A four-state model of the dipole moment μ_z of bismuthine, bounded by hand

Bismuthine, BiH₃, has three equal bonds from Bi, spaced evenly about the z axis at the polar angle ∠HBiz, one of them in the yz plane. It has Bi–H = 1.81 Å and ∠HBiz = 55°. Take the Coulomb Hamiltonian Ĥ of 8 electrons (18 more are frozen) in 8 orbitals: 4a₁² 4e⁴ 5a₁² of Hartree–Fock (RHF) in def2-TZVP (whose core potential replaces a further 60 electrons, not counted in the labels), and the span of their 4 most occupied MP2 natural virtuals. A is the dipole moment μ_z, Σqz over all charges q, about the centre of nuclear charge (in D).

Keep only the RHF determinant Φ and the normalized parts 4e² → 5e² of ĤΦ, 4e → 5e of AΦ and 4e 5a₁ → 5e 6a₁ of ĤΦ. In that order, rounding defines a finite model. With rows separated by semicolons, the energy above Φ's, in 0.01 Eh, is
H = [0, 11, 0, 9; 11, 86, 6, −5; 0, 6, 49, 2; 9, −5, 2, 90],
and A = −1.312 + 0.1B, with
B = [0, 0, 52, 0; 0, 47, 44, 0; 52, 44, 24, 18; 0, 0, 18, −6].
Enclose ⟨B⟩ in the lowest eigenvector ψ of H, whose eigenvalue is E₀. Bounds are rounded outwards.

The bounds on s² and 2sΔ, and the second proof's energy U, are rounded up before they are used. Widths and the percentage come from the printed numbers.

Without its first row and column, H has Gershgorin discs that start at 86 − 6 − 5 = 75, 49 − 6 − 2 = 41 and 90 − 5 − 2 = 83. By interlacing, its second eigenvalue is at least β = 41. The discs of B give −90 ≤ B ≤ 138. A trial vector with mean energy U and variance σ² is within an angle of ψ whose sine s obeys s² ≤ σ²/(σ² + (β − U)²). If B has mean b and variance Δ² in it, splitting ψ along and across it gives b − 2sΔ − s²(b + 90) ≤ ⟨B⟩ ≤ b + 2sΔ + s²(138 − b).

Φ itself has U = b = 0, σ² = 11² + 9² = 202 and Δ² = 52² = 2704. So s² ≤ 202/(202 + 41²) ≈ 0.108, 2sΔ ≤ 34.2, and ⟨B⟩ lies in [−44, 50].

First-order perturbation theory gives (1, −11/86, 0/49, −9/90), and 20 times that rounds to v = (20, −3, 0, −2). Then v·v = 413, Hv = (−51, −28, −22, 15) and Bv = (0, −141, 872, 12), so U = −966/413 ≈ −2.33898, σ² = 4094/413 − U² ≈ 4.4420, b = 399/413 ≈ 0.966 and Δ² = 780409/413 − b² ≈ 1889. So s² ≤ 4.4420/(4.4420 + 43.339²) ≈ 0.00236, 2sΔ ≤ 4.23, and ⟨B⟩ lies in [−3.5, 5.6].

Correcting each entry but the first by its residual over H_ii − U gives (20, −3 + 35/88.3, 22/51.3, −2 − 10.3/92.3), and 5 times that rounds to v = (100, −13, 2, −11). Then v·v = 10294, Hv = (−242, 49, −2, −21) and Bv = (104, −523, 4478, 102), so U = −24610/10294 ≈ −2.390713, σ² = 61410/10294 − U² ≈ 0.25010, b = 25033/10294 ≈ 2.432 and Δ² = 20347233/10294 − b² ≈ 1971. So s² ≤ 0.25010/(0.25010 + 43.391²) ≈ 0.000133, 2sΔ ≤ 1.03, and ⟨B⟩ lies in [1.3, 3.5].

A second proof needs no gap. If H + λB − L is positive, its mean in ψ gives λ⟨B⟩ ≥ L − E₀ ≥ L − U, with U = −2.3907 from the last v. Each L is just under the lowest eigenvalue of H + λB, found numerically, at the best of 12 round λ of each sign. For λ = 0.01 and L = −2.3732 that matrix is [2.3732, 11, 0.52, 9; 11, 88.8432, 6.44, −5; 0.52, 6.44, 51.6132, 2.18; 9, −5, 2.18, 92.3132]. Eliminating from the last row up, exactly but shown rounded, leaves [1.49575, 11.48747, 0.30746; 11.48747, 88.57238, 6.55808; 0.30746, 6.55808, 51.56172], then [1.49392, 11.44837; 11.44837, 87.73827], and finally 1.49392 − 11.44837²/87.73827 ≈ 0.0001. All pivots are positive, so ⟨B⟩ ≥ (−2.3732 + 2.3907)/0.01 = 1.75.

For λ = −0.01 and L = −2.4215 that matrix is [2.4215, 11, −0.52, 9; 11, 87.9515, 5.56, −5; −0.52, 5.56, 51.1815, 1.82; 9, −5, 1.82, 92.4815]. Eliminating from the last row up, exactly but shown rounded, leaves [1.54565, 11.48658, −0.69712; 11.48658, 87.68118, 5.6584; −0.69712, 5.6584, 51.14568], then [1.53615, 11.56371; 11.56371, 87.05517], and finally 1.53615 − 11.56371²/87.05517 ≈ 0.0001. All pivots are positive, so ⟨B⟩ ≤ (−2.4215 + 2.3907)/(−0.01) = 3.08.

The second proof's interval is 1.7 times narrower than the first proof's best. Together they put ⟨B⟩ in [1.75, 3.08], and this model's ⟨A⟩ in [−1.137, −1.004] D. Diagonalization (uncertified) gives E₀ = −2.3933, a second eigenvalue of 48.0 against β = 41, and ⟨B⟩ = 2.414, of whose size the width is 55%. With all ¹A′ states of these orbitals, ⟨A⟩ would be −1.18; the bounds cover neither the truncation nor the rounding.